Where are the electrons of At²⁺?

The astatine ion At²⁺ has 83 electrons and a fixed nucleus, with H = Σᵢ(−½∇ᵢ² − 85/rᵢ) + W (continuum, nonrelativistic, atomic units), where W sums 1/rᵢⱼ over 3403 pairs. Let n count the electrons within R of the nucleus. Bound ⟨n⟩ in an exact ground state, of energy E, for R = 0.024, 0.082, 0.22, 0.66 and 2.9 bohr.

Bounds are rounded outwards (lower ones down, upper ones up). The gap and percentages come from the printed numbers.

The Hartree–Fock determinant [Xe] 4f¹⁴ 5d¹⁰ 6s² 6p³ ⁴S° gives E ≤ −21265. So for any number t, a lower bound L on H + tn gives, in the ground state, t⟨n⟩ ≥ L − E ≥ L + 21265. Smearing the 83 electrons to Gaussians of width s lowers their repulsion, and their difference from a screening charge (charges q shaped like exp(−r²/a²)) has a positive Coulomb energy. Dropping that square gives Onsager's inequality W ≥ Σᵢu(rᵢ) − D, with u(r) = maxₛ[Σq erf(r/√(a² + s²))/r − 1/(√(2π)s)] and D = ΣΣqq′/√(π(a² + a′²)). That leaves independent electrons, whose lowest levels we add up. At t = 0, (q, a) = (3.8, 0.025), (15.6, 0.094), (36.4, 0.3), (25.8, 0.91) gives D ≤ 8285.16 (the unrounded sum of self-energies near 230, 1033, 1762, 292 and cross terms near 688, 518, 122, 2038, 496, 1106). At a few radii, with one term for each Gaussian and the smeared electron's self-energy last, adding the terms as rounded:

r | best s | u(r) | screened charge 85 − ru
0.01 | 0.013 | 146 + 185 + 137 + 32 − 31 = 469 | 80.3
0.03 | 0.017 | 106 + 178 + 136 + 32 − 23 = 429 | 72.1
0.1 | 0.037 | 37.9 + 130.8 + 131.1 + 31.8 − 10.8 = 320.8 | 52.9
0.3 | 0.087 | 12.7 + 52.0 + 100.2 + 30.7 − 4.6 = 191.0 | 27.7
1 | 0.31 | 3.80 + 15.60 + 36.36 + 22.16 − 1.29 = 76.63 | 8.4
3 | 1.2 | 1.27 + 5.20 + 12.13 + 8.56 − 0.33 = 26.83 | 4.5

Lower bounds on the filled levels of −½∇² − 85/r + u are 1s² −3158.66, 2s² −542.80, 2p⁶ −525.27, 3s² −134.35, 3p⁶ −125.54, 3d¹⁰ −108.66, 4s² −32.66, 4p⁶ −28.65, 4d¹⁰ −21.10, 4f¹⁴ −10.75, 5s² −7.17, 5p⁶ −5.69, 5d¹⁰ −3.18, 6s² −1.81, 6p³ −1.45, so E ≥ −13350.05 − 8285.16 ≥ −21636. That gap, 371 or 1.7% of the upper bound's size, gets divided by t, so t can't be small, while a large t distorts the atom.

The term tn is a barrier of radius R for t > 0, which bounds the count from below, and a well for t < 0, which bounds it from above. The screening is refitted each time. The table has the best t tried from a round series, and, if that gives information, a smaller and a larger one.

R | t | L | count
0.024 | 700 | −20273 | ≥ 1.4
0.024 | 1500 | −18878 | ≥ 1.5
0.024 | 3000 | −16821 | ≥ 1.4
0.024 | −700 | −23145 | ≤ 2.7
0.024 | −1500 | −25087 | ≤ 2.6
0.024 | −3000 | −29639 | ≤ 2.8
0.082 | 150 | −20185 | ≥ 7.2
0.082 | 300 | −18882 | ≥ 7.9
0.082 | 700 | −16341 | ≥ 7.0
0.082 | −150 | −23248 | ≤ 13.3
0.082 | −300 | −25057 | ≤ 12.7
0.082 | −700 | −30971 | ≤ 13.9
0.22 | 50 | −20275 | ≥ 19.8
0.22 | 100 | −19033 | ≥ 22.3
0.22 | 200 | −17125 | ≥ 20.7
0.22 | −50 | −23132 | ≤ 37.4
0.22 | −100 | −24823 | ≤ 35.6
0.22 | −200 | −28791 | ≤ 37.7
0.66 | 20 | −20479 | ≥ 39.3
0.66 | 50 | −19072 | ≥ 43.8
0.66 | 100 | −17462 | ≥ 38.0
0.66 | −20 | −22906 | ≤ 82.1
0.66 | −50 | −25101 | ≤ 76.8
0.66 | −100 | −29115 | ≤ 78.5
2.9 | 15 | −20550 | ≥ 47.6
2.9 | 30 | −19640 | ≥ 54.1
2.9 | 70 | −17666 | ≥ 51.4
2.9 | −700 | −79734 | ≤ 83.6 (no information)

For the barrier of height 1500 and radius 0.024, (q, a) = (3.6, 0.029), (15.6, 0.097), (36.5, 0.3), (25.9, 0.92) gives D ≤ 8106.82 and, per electron, the lower bounds 1s² −2126.41, 2p⁶ −481.03, 2s² −461.15, 3s² −117.36, 3p⁶ −115.01, 3d¹⁰ −110.87, 4s² −28.59, 4p⁶ −26.19, 4d¹⁰ −21.80, 4f¹⁴ −11.34, 5s² −6.28, 5p⁶ −5.23, 5d¹⁰ −3.36, 6s² −1.68, 6p³ −1.39, so H + tn ≥ −10770.93 − 8106.82 ≥ −18878. Hence ⟨n⟩ ≥ (−18878 + 21265)/1500 ≥ 1.5.

For the well of depth 1500 and radius 0.024, (q, a) = (4.8, 0.024), (15.2, 0.094), (36.1, 0.3), (25.7, 0.91) gives D ≤ 8581.15 and, per electron, the lower bounds 1s² −4342.95, 2p⁶ −620.06, 2s² −593.51, 3p⁶ −145.80, 3s² −144.00, 3d¹⁰ −105.13, 4s² −34.79, 4p⁶ −33.40, 4d¹⁰ −19.99, 4f¹⁴ −9.77, 5s² −7.51, 5p⁶ −6.58, 5d¹⁰ −2.85, 6s² −1.79, 6p³ −1.50, so H + tn ≥ −16505.12 − 8581.15 ≥ −25087. Hence ⟨n⟩ ≤ (−25087 + 21265)/(−1500) ≤ 2.6.

Taking the best rows, and that the count lies between 0 and 83:

R | subshells with ⟨r⟩ < R | determinant's count | certified count | enclosed charge 85 − ⟨n⟩
0.024 | 1s | 2.0 | 1.5 to 2.6 | 82.4 to 83.5
0.082 | 1s 2s 2p | 10.1 | 7.9 to 12.7 | 72.3 to 77.1
0.22 | 1s 2s 2p 3s 3p 3d | 28.0 | 22.3 to 35.6 | 49.4 to 62.7
0.66 | 1s 2s 2p 3s 3p 3d 4s 4p 4d 4f | 60.1 | 43.8 to 76.8 | 8.2 to 41.2
2.9 | 1s 2s 2p 3s 3p 3d 4s 4p 4d 4f 5s 5p 5d 6s 6p | 82.0 | 54.1 to 83.0 | 2.0 to 30.9

The intervals span 55%, 48%, 48%, 55% and 35% of the determinant's counts. On average at most 28.9 electrons lie beyond 2.9 bohr.